Lower bounds from smaller clusters, for charges (−1, −1, +2, −1, +2) of masses (10, 10, 3, 1.5, 1)

Five point charges move in continuous three-dimensional space, with H = Σ pᵢ²/2mᵢ + Σᵢ<ⱼ qᵢqⱼ/rᵢⱼ and ħ = 1. Particles 1 to 5 have charges −1, −1, +2, −1, +2 and masses 10, 10, 3, 1.5, 1. E is the bottom of the spectrum, at zero total momentum, with identical particles symmetric in space. Labels such as 13 name groups of particles. Bound E by splitting H.

Bounds are rounded outwards (lower ones down, upper ones up). Gaps, and percentages of them, come from the printed numbers.

If H is split into pieces, E is at least the sum of their ground energies. An attraction −g/r with kinetic energy νk²/2, where the momentum k is conjugate to the separation, has the ground energy −g²/(2ν). An isolated pair has ν = 1/mᵢ + 1/mⱼ:
attracting pairs | g | ν | energy alone
13, 23 | 2 | 13/30 | −60/13
15, 25 | 2 | 1.1 | −20/11
34 | 2 | 1 | −2
45 | 2 | 5/3 | −1.2

Drop the repulsions (12, 14, 24, 35) and divide each particle's kinetic energy equally among its attractions. Rounded down, the pairs get ν₁₃ = ν₂₃ = 0.1611; ν₁₅ = ν₂₅ = 0.3833; ν₃₄ = 4/9; ν₄₅ = 2/3, so E ≥ −½[2 × 4/0.1611 + 2 × 4/0.3833 + 4/(4/9) + 4/(2/3)] ≥ −42.765. Better, particle 1 gives all to 13; 2 gives all to 23; 3 gives 0.5 to 13 and 0.5 to 23; 4 gives 0.62 to 34 and 0.38 to 45; 5 gives 0.42 to 15, 0.42 to 25 and 0.16 to 45. Then ν₁₃ = ν₂₃ = 4/15; ν₁₅ = ν₂₅ = 0.42; ν₃₄ = ν₄₅ = 0.4133, and E ≥ −½[2 × 4/(4/15) + 2 × 4/0.42 + 2 × 4/0.4133] ≥ −34.203.

At zero total momentum p₁ can be eliminated, and any combination Σcₙpₙ with cⱼ − cᵢ = 1 (and c₁ = 0) is conjugate to the separation of i and j. A semidefinite program picks
k₁₃ = 0.501p₂ + p₃ + 0.477p₄ + 0.333p₅, ν₁₃ = 0.326
k₁₅ = 0.181p₂ + 0.12p₃ + 0.251p₄ + p₅, ν₁₅ = 0.544
k₂₃ = −0.501p₂ + 0.499p₃ − 0.024p₄ − 0.169p₅, ν₂₃ = 0.326
k₂₅ = −0.181p₂ − 0.061p₃ + 0.07p₄ + 0.819p₅, ν₂₅ = 0.544
k₃₄ = −0.154p₃ + 0.846p₄ + 0.107p₅, ν₃₄ = 0.602
k₄₅ = −0.031p₃ − 0.561p₄ + 0.439p₅, ν₄₅ = 0.711
To three decimals, Σνk² is 0.199p₂² + 0.432p₃² + 0.766p₄² + 1.098p₅² + 0.199p₂·p₃ + 0.199p₂·p₄ + 0.2p₂·p₅ + 0.199p₃·p₄ + 0.199p₃·p₅ + 0.2p₄·p₅, and twice the kinetic energy is 0.2p₂² + 0.433p₃² + 0.767p₄² + 1.1p₅² + 0.2p₂·p₃ + 0.2p₂·p₄ + 0.2p₂·p₅ + 0.2p₃·p₄ + 0.2p₃·p₅ + 0.2p₄·p₅. Unrounded, the latter minus the former is positive semidefinite. So E ≥ −½[2 × 4/0.326 + 2 × 4/0.544 + 4/0.602 + 4/0.711] ≥ −25.759.

A triple can also keep part of a repulsion. Each takes a positive part of the kinetic form, which fixes its three ν (rounded here, with their shares of the isolated values; the rest of each is spent in triples that lack that pair). Its energy is at least inf (hφ)/φ for its Hamiltonian h and any φ > 0 (Barta). Here log φ is a polynomial of 255 terms in compactified distances, and Bernstein expansions verify the infimum. With optimized shares:
135 (and likewise 235): potential −0.9/r₁₃ − 1.6/r₁₅ + 1.38/r₃₅, with ν₁₃ = 0.1676 (39%), ν₁₅ = 0.5033 (46%), ν₃₅ = 0.2887 (22%). Its pair 15 alone would have −2.543, and the triple is above −2.5625.
123: potential −0.82/r₁₃ − 0.82/r₂₃ + 0.99/r₁₂, with ν₁₃ = 0.1670 (39%), ν₂₃ = 0.1670 (39%), ν₁₂ = 0.0021 (1.1%). Its pair 13 alone would have −2.013, and the triple is above −2.0236.
134 (and likewise 234): potential −0.28/r₁₃ − 0.52/r₃₄ + 0.48/r₁₄, with ν₁₃ = 0.05826 (13%), ν₃₄ = 0.19111 (19%), ν₁₄ = 0.04918 (6.4%). Its pair 34 alone would have −0.7074, and the triple is above −0.7135.
345: potential −0.96/r₃₄ − 1.06/r₄₅ + 1.24/r₃₅, with ν₃₄ = 0.4868 (49%), ν₄₅ = 0.5935 (36%), ν₃₅ = 0.0053 (0.40%). Its pair 34 alone would have −0.9466, and the triple is above −0.9607.
125: potential −0.02/r₁₅ − 0.02/r₂₅ + 0.01/r₁₂, with ν₁₅ = 0.01221 (1.1%), ν₂₅ = 0.01221 (1.1%), ν₁₂ < 0.00001. Its pair 15 alone would have −0.0164, and the triple is above −0.0313.
145 (and likewise 245): potential −0.38/r₁₅ − 0.47/r₄₅ + 0.52/r₁₄, with ν₁₅ = 0.1642 (15%), ν₄₅ = 0.2513 (15%), ν₁₄ = 0.0116 (1.5%). Its pair 45 alone would have −0.4395, and the triple is above −0.4435.
So E ≥ −2 × 2.5625 − 2.0236 − 2 × 0.7135 − 0.9607 − 0.0313 − 2 × 0.4435 ≥ −10.455.

From above, the separately calculated fragments 123 + 45 give E ≤ −8.364, which 300 correlated Gaussians don't improve. Relative to that energy:
pieces | E ≥ | gap | seconds
pairs, equal shares | −42.765 | 411% | –
pairs, tuned shares | −34.203 | 309% | –
pairs, mixed momenta | −25.759 | 208% | 0.05
triples | −10.455 | 25% | 190
Thus −10.455 ≤ E ≤ −8.364, from the row for triples. Triples close 88% of the gap that pairs leave.

The rest is uncertified. The triples' own trial energies add up to −10.371, so up to about 4.0% of their gap comes from bounding them, and the rest from the splitting. With the repulsions dropped, the best triples would give about −24.8. The last column is the loss, relative to |E|, of the best splitting without that triple and its copies.
triple | loss without it
135 (×2) | 48%
123 | 28%
134 (×2) | 12%
345 | 13%
125 | under 0.5%
145 (×2) | 10%